A spin glass with unequal bonds on the triangular lattice, repeating every 20 sites

The infinite triangular lattice consists of the integer points (x, y), with metric R² = x² + xy + y². Spins σ = ±1 have H = −Σ J σσ′, with bonds on the pairs at R² = 1. The couplings have periods (5,0) and (0,4). Counting x from 0 along each row, the rows y = 0 to 3 of a cell are abcde, fghij, klmno, pqrst. Two letters name a bond, which may cross into the next cell. Unless listed, J = 1.

Sample 1: J = −1 on aj, bc, cd, cr, dh, fk, fo, pt, st; J = −2 on ei; J = 2 on bq, cs, ds, hm, ij, jn, lp, qr; J = 3 on br, de, fj, hi, hl, im, ko, kt, ns, rs.
Sample 2: J = −1 on aj, bf, cg, de, ep, et, fj, fk, fo, gh, ij, jn, st; J = −2 on bq, ds, hi, hm, lq, rs; J = 2 on ab, af, ch, fg, gl, kp, pt; J = −3 on kl, kt, mn, mr, pq; J = 3 on br, cd, cs, di, gk, jo, no, nr, ns, qr.
Sample 3: J = −1 on ab, ae, bq, ch, gh, im, in, jn, lq; J = −2 on cd, ep, gl, pt; J = 2 on af, aj, aq, br, et, gk, kl, ko, rs; J = −3 on ap, fg, mn; J = 3 on dt, ej, hm, ij, mq, ot.
Sample 4: J = −1 on aj, bf, bq, br, di, et, fj, fo, hi, hm, jn, lm, nr, pq; J = −2 on bg; J = 2 on ae, ap, cs, ep, mq, st; J = −3 on af, fg, jo, lq, mr, ot; J = 3 on cd, cr, in, ko, ns, pt.

Bound each sample's ground-state energy per cell, E₀, over all configurations of the infinite lattice.

Per cell, E = −S + 2W, where S is the sum of the strengths |J|, and W is that sum over the broken (positive) terms. A loop with a negative product of J is frustrated: it must break a bond. If such loops are weighted so that those through each term add to at most its strength, their total weight is at most W. Those tried here repeat no letter, and loops must close in the infinite lattice.

Sample 1 has S = 89. Its shortest candidates have 3 terms (aej, afj, bcg, cds, crs, dei, dhi, dst, eij, ept, fgk, fjo, kpt, ost), and the best weights give W ≥ 10. Breaking af, bc, cd, cr, di, ej, fg, fo, pt, st in every cell would pay for these, but gives abfj no break. Allowing up to 4, 5 terms (38, 86 candidates) gives 21/2, 11.
The certificate puts weight 1 on bcg, crs, cds, dhi, ept, eij, fgk, fjo, ost, abfj, aeijf. So E₀ ≥ −89 + 2·11 = −67.
Setting σ = +1 on the whole cell breaks aj, bc, cd, cr, dh, ei, fk, fo, pt, st, so W = 11 and E₀ = −67. The shortest loops proved 91% of W.

Sample 2 has S = 103. Its shortest candidates have 3 terms (abf, abq, aej, aep, apq, bcg, bfg, bqr, cds, crs, dei, dhi, eij, fgk, ghl, gkl, hlm, imn, jno, klp, kot, kpt, lmq, mqr, nrs, ost), and the best weights give W ≥ 22. Breaking ap, bf, bg, bq, de, dh, ds, ej, fk, gl, im, jn, kp, lm, mq, ot, rs in every cell would pay for these, but gives cdih no break. Allowing up to 4, 5 terms (58, 110 candidates) gives 23, 24.
The certificate puts weight 2 on bqr, cds, gkl, nrs; 1 on apq, abf, aej, dhi, dei, fgk, hlm, imn, jno, kpt, klp, kot, mqr, cdts, abcgf, bghcr. So E₀ ≥ −103 + 2·24 = −55.
Setting σ = −1 only on d, f, g, i, l, m, p, t breaks af, aj, ap, bg, bq, cd, dh, ei, gk, hl, in, jn, kp, mq, ot, rs, so W = 24 and E₀ = −55. The shortest loops proved 92% of W. A ground state can break terms with spare strength only at zero density, and here these are ch, di, ep, et, fj, fo, hi, hm, ij, jo, kt, lq, mn, mr, no, nr, ns, os, pq, pt.

Sample 3 has S = 91. Its shortest candidates have 3 terms (abf, aej, aep, apq, bfg, bqr, cds, fgk, gkl, him, imn, jno, kpt, lmq, lpq, mnr), and the best weights give W ≥ 12. Breaking ae, bf, bq, cs, gk, im, jn, kp, lq, mr, pq in every cell would pay for these, but gives abrq no break. Allowing up to 4, 5 terms (46, 104 candidates) gives 29/2, 15.
The certificate puts weight 1 on apq, aej, bqr, bfg, fgk, gkl, him, kpt, lmq, mnr, cdsr, cdts, ijon, fjnso, klpto. So E₀ ≥ −91 + 2·15 = −61.
Setting σ = +1 only on b, c, g, n, p, r, s breaks ae, bf, ds, gk, im, kp, lp, lq, mr, no, os, pq, qr, st, so W = 15 and E₀ = −61. The shortest loops proved 80% of W.

Sample 4 has S = 91. Its shortest candidates have 3 terms (abq, aej, afj, apq, bcg, bcr, bfg, dei, det, ept, fgk, fjo, fko, ijn, kot, mqr, nrs, ost), and the best weights give W ≥ 13. Breaking aj, aq, bc, bf, de, et, fj, fk, ij, kt, nr, os, qr in every cell would pay for these, but gives abgf no break. Allowing up to 4, 5 terms (48, 98 candidates) gives 16, 17.
The certificate puts weight 1 on apq, aej, bfg, bcr, dei, ept, fgk, fjo, ijn, kot, mqr, ost, abgf, crns, kotp, crmns, imrsn. So E₀ ≥ −91 + 2·17 = −57.
Setting σ = −1 only on a, b, i, m, n, o, q, r, s, t, and reversing all spins with each step of (5,0) or (0,4), breaks aj, aq, bc, ei, et, fg, fo, ij, mr, nr, ot, so W = 17 and E₀ = −57. The shortest loops proved 76% of W.

All this took 0.4 s, with the cell's loops already listed.